Vibrational levels v = 0 to 4 of ¹⁴N¹⁹F⁺

The ²Π state of ¹⁴N¹⁹F⁺, not rotating and with electron spin ignored, is modelled in cm⁻¹ on the whole line by

H = −13.07 d²/dx² + V, V = 48420y² + 500y³ + 5400y⁴ + 3900y⁵ + 900y⁶, y = 1 − e⁻ˣ < 1.

Here x = 2.5(r − 1.182) for a bond length r in Å, and the reduced mass 8.0613 u gives the kinetic coefficient K = 13.07. V was fitted to B3LYP/def2-TZVPP energies from 1.01 to 1.50 Å (rms error 0.8 cm⁻¹ about its unrounded minimum) and made to keep a single well outside that range; the rounded numbers define H.

Enclose the eigenvalues E₀ < … < E₄. Could a single Morse curve have these 5 levels? All claims are about this model, not about experiment.

Bounds, including derived ones and any figure marked "at least", are rounded outwards (lower ones down, upper ones up). Unless stated otherwise, widths and differences come from the printed numbers.

A lower bound on E₄ from a trial function needs one on E₅ first. The Morse curve M = 49300(y + 0.0008)² − 42 lies under V, since V − M ≈ 41.97 − 78.88y − 880y² + 500y³ + 5400y⁴ + 3900y⁵ + 900y⁶ is never negative for y ≤ 1 (Sturm's theorem). Its levels, 1606.714(v + ½) − 13.07(v + ½)² − 42, are lower bounds by the min–max principle: E₀ ≥ 758.0, E₁ ≥ 2338.6, E₂ ≥ 3893.0, E₃ ≥ 5421.3, E₄ ≥ 6923.5 and E₅ ≥ 8399.5.

As trial functions take φ_v = exp(−(60.95 − v)x − 61.4e⁻ˣ) L_v^(121.9 − 2v)(122.8e⁻ˣ), with L a Laguerre polynomial. They are the eigenfunctions of a Morse curve close to 49273(y + 0.000814)², and their mean energies ε and variances σ² are rational. Kato's inequalities, ε − σ²/(β − ε) ≤ E_v ≤ ε + σ²/(ε − α) for E_(v−1) ≤ α < ε < β ≤ E_(v+1), pass each level's best bound so far to its neighbour. Going down, the first step is 6946.3281 − 454.98/(8399.5 − 6946.3281) for E₄. Going up from E₀ ≤ 793.406, the first step is 2363.1273 + 179.38/1569.7213 for E₁.

v | ε | σ² | lower | upper
0 | 793.4052 | 87.57 | 793.349 | 793.406
1 | 2363.1273 | 179.38 | 2363.011 | 2363.242
2 | 3911.7207 | 220.83 | 3911.576 | 3911.864
3 | 5439.3907 | 238.68 | 5439.232 | 5439.547
4 | 6946.3281 | 454.98 | 6946.014 | 6946.631

Lehmann's method uses all functions at once: if (H − λ)(H − 8399.5) is negative on a j-dimensional space, at least j levels lie between λ and 8399.5, and as at most 5 lie below that, E_(5−j) > λ. Take exp(−(56.95 + k)x − 61.4e⁻ˣ) for k = 0, …, N − 1, which span φ₀ to φ₄ at N = 5. With Ritz values from above, the widths, in parts per million of the fundamental (1570 cm⁻¹), are as follows. The first row is the table above, and the others are taken before rounding. Only the first row's time includes optimizing the exponents.

functions | E₀ | E₁ | E₂ | E₃ | E₄ | time
one each | 36 | 150 | 180 | 200 | 390 | 600 ms
N = 5 | 0.032 | 0.22 | 13 | 35 | 180 | 6 ms
N = 9 | <0.001 | <0.001 | <0.001 | 0.015 | 19 | 8 ms
N = 13 | <0.001 | <0.001 | <0.001 | <0.001 | 0.0019 | 10 ms

Combining the same 5 functions divides the width by 1100 for E₀, and by 2.2 for E₄. For v = 2, ε is provably below E_v (by 0.0046), so the mean alone would have been a false upper bound. The best of these enclosures for ¹⁴N¹⁹F⁺, rounded outwards, are:

v | E_v | E_v − 2E_(v−1) + E_(v−2)
0 | [793.3639, 793.3640] | –
1 | [2363.0988, 2363.0989] | –
2 | [3911.7253, 3911.7254] | [−21.1086, −21.1082]
3 | [5439.3874, 5439.3875] | [−20.9646, −20.9642]
4 | [6946.2085, 6946.2086] | [−20.8412, −20.8408]

A Morse spectrum has equal second differences, so these levels are not one. Extrapolating it from the lowest three gives 6E₂ − 8E₁ + 3E₀ for v = 4. That lies in [6945.6523, 6945.6540], and is too low by at least 0.55 cm⁻¹.

Gaps and ratios use the printed bounds unless stated. Intermediate decimals and uncertified values are each rounded from full precision.